A rational local energy for an inverse-square-plus-linear potential on the half-line

A particle on the half-line x > 0, with ψ(0) = 0, has H = −d²/dx² + V with V = x/4 + 2/x² (ħ²/2m = 1). E₀ is its lowest energy. Bound E₀ by Barta's inequality, with a polynomial factor in the positive function, and by a trial state.

Bounds are rounded outwards (lower ones down, upper ones up). Gaps and percentages come from the rounded numbers as printed.

Writing ψ = xf(x) makes f a radial function in 3 dimensions, with ∇²f = f″ + 2f′/x and weight x².

If f > 0 and U = Hf/f, the energy of any gf is ∫f²(g′² + Ug²) with the same weight, so E₀ ≥ inf U.

Take f = φ = x e^(−x/2). Then
  f′/φ = 1/x − 1/2
  ∇²f/φ = 1/4 − 2/x + 2/x²
  U = x/4 − 1/4 + 2/x
  x(U − 79/68) = x²/4 − 24x/17 + 2 = (1/4)(x − 48/17)² + 2/289 ≥ 0
so E₀ ≥ 79/68 > 1.1617.

Take f = (1 + 3x/4)φ with φ = x e^(−3x/4). Then
  f′/φ = −9x/16 + 3/4 + 1/x
  ∇²f/φ = 27x/64 − 45/16 + 3/(2x) + 2/x²
  U = (3x²/16 − 11x/64 + 45/16)/(1 + 3x/4)
  (3x + 4)(U − 61/50) = 3x²/4 − 1739x/400 + 637/100 = (3/4)(x − 29/10)² + x/400 + 1/16 ≥ 0
so E₀ ≥ 61/50 = 1.22.

Take f = (1 − x/16 + x²/2)φ with φ = x e^(−9x/8). It is positive, as x²/2 − x/16 + 1 = (1/2)(x − 1/16)² + 511/512. Then
  f′/φ = −9x²/16 + 201x/128 − 5/4 + 1/x
  ∇²f/φ = 81x²/128 − 4689x/1024 + 123/16 − 39/(8x) + 2/x²
  U = (x³/8 − 83x²/128 + 4945x/1024 − 107/16 + 19/(4x))/(1 − x/16 + x²/2)
  x(8x² − x + 16)(U − 13/10) = 2x⁴ − 831x³/40 + 25141x²/320 − 639x/5 + 76 = (x − 27/8)²[2(x − 291/160)² + 599/12800] + x²/64 + 99x/2560 + 563/5120 ≥ 0
so E₀ ≥ 13/10 = 1.3.

Upper bound. The mean energy of any trial state is at least E₀. The state f = x e^(−a²x²/2) has ⟨xⁿ⁺²⟩/⟨xⁿ⟩ = (n + 5)/(2a²) and ⟨x⟩ = 8/(3√π·a), and kinetic energy 7a²/6. So ⟨H⟩ = 7a²/6 + 2/(3√π·a) + 4a²/3, which has a minimum near a = 0.422, and a = 5/12 gives E₀ ≤ 175/864 + 8/(5√π) + 25/108 < 1.3368.

So 1.3000 ≤ E₀ ≤ 1.3368, a gap of 9.5% of the zero-point energy (0.389). Numerically (uncertified) E₀ ≈ 1.33391. On the same scale the lower bounds 1.1617, 1.2200 and 1.3000 miss it by 44%, 29% and 8.7%, and the upper by 0.74%.